Lower bounds from smaller clusters, for charges (+4, −1, −1, −1, −1) of masses (1, 1, 1, 1, 1)

Five point charges move in continuous three-dimensional space, with H = Σ pᵢ²/2mᵢ + Σᵢ<ⱼ qᵢqⱼ/rᵢⱼ and ħ = 1. Particles 1 to 5 have charges +4, −1, −1, −1, −1 and masses 1, 1, 1, 1, 1. E is the bottom of the spectrum, at zero total momentum. No exclusion principle is imposed, as if identical particles were bosons or all had different internal states. Labels such as 12 name groups of particles. Bound E by splitting H.

Bounds are rounded outwards (lower ones down, upper ones up). Gaps, and percentages of them, come from the printed numbers.

If H is split into pieces, E is at least the sum of their ground energies. An attraction −g/r with kinetic energy νk²/2, where the momentum k is conjugate to the separation, has the ground energy −g²/(2ν). An isolated pair has ν = 1/mᵢ + 1/mⱼ:
attracting pairs | g | ν | energy alone
12, 13, 14, 15 | 4 | 2 | −4

Drop the repulsions (23, 24, 25, 34, 35, 45) and divide each particle's kinetic energy equally among its attractions. Rounded down, the pairs get ν₁₂ = ν₁₃ = ν₁₄ = ν₁₅ = 1.25, so E ≥ −½[4 × 16/1.25] = −25.600. Tuning the shares was found to gain under 1%.

At zero total momentum p₁ can be eliminated, and any combination Σcₙpₙ with cⱼ − cᵢ = 1 (and c₁ = 0) is conjugate to the separation of i and j. A semidefinite program picks
k₁₂ = p₂ + 0.236p₃ + 0.236p₄ + 0.236p₅, ν₁₂ = 1.713
k₁₃ = 0.236p₂ + p₃ + 0.236p₄ + 0.236p₅, ν₁₃ = 1.713
k₁₄ = 0.236p₂ + 0.236p₃ + p₄ + 0.236p₅, ν₁₄ = 1.713
k₁₅ = 0.236p₂ + 0.236p₃ + 0.236p₄ + p₅, ν₁₅ = 1.713
To three decimals, Σνk² is 1.999p₂² + 1.999p₃² + 1.999p₄² + 1.999p₅² + 1.999p₂·p₃ + 1.999p₂·p₄ + 1.999p₂·p₅ + 1.999p₃·p₄ + 1.999p₃·p₅ + 1.999p₄·p₅, and twice the kinetic energy is 2p₂² + 2p₃² + 2p₄² + 2p₅² + 2p₂·p₃ + 2p₂·p₄ + 2p₂·p₅ + 2p₃·p₄ + 2p₃·p₅ + 2p₄·p₅. Unrounded, the latter minus the former is positive semidefinite. So E ≥ −½[4 × 16/1.713] ≥ −18.681.

A triple can also keep part of a repulsion. Each takes a positive part of the kinetic form, which fixes its three ν (rounded here, with their shares of the isolated values; the rest of each is spent in triples that lack that pair). Its energy is at least inf (hφ)/φ for its Hamiltonian h and any φ > 0 (Barta). Here log φ is a polynomial of 255 terms in compactified distances, and Bernstein expansions verify the infimum. With optimized shares:
123 (and likewise 124, 125, 134, 135, 145): potential −(4/3)/r₁₂ − (4/3)/r₁₃ + 1/r₂₃, with ν₁₂ = 0.6329 (32%), ν₁₃ = 0.6329 (32%), ν₂₃ = 0.4048 (20%). Its pair 12 alone would have −1.404, and the triple is above −1.7689.
So E ≥ −6 × 1.7689 ≥ −10.614.

From above, 300 correlated Gaussians give E ≤ −10.177, in ball arithmetic. Relative to that energy:
pieces | E ≥ | gap | seconds
pairs, equal shares | −25.600 | 152% | –
pairs, mixed momenta | −18.681 | 84% | 0.03
triples | −10.614 | 4.3% | 30
Thus −10.614 ≤ E ≤ −10.177, from the row for triples. Triples close 95% of the gap that pairs leave.

The rest is uncertified. The triples' own trial energies add up to −10.584, so up to about 6.9% of their gap comes from bounding them, and the rest from the splitting. With the repulsions dropped, the best triples would give about −18.5. In the Gaussian state the repulsion is 6.30 (23, 24, 25, 34, 35, 45), or 74% of the pairs' gap of 8.504.

The relaxations' optimal ⟨1/r⟩, beside the Gaussian state's:
pairs | coupling | pairs' optimum | triples' optimum | Gaussians
12, 13, 14, 15 | −4 | 2.34 | 1.7 | 1.66
23, 24, 25, 34, 35, 45 | +1 | dropped | 0.96 | 1.05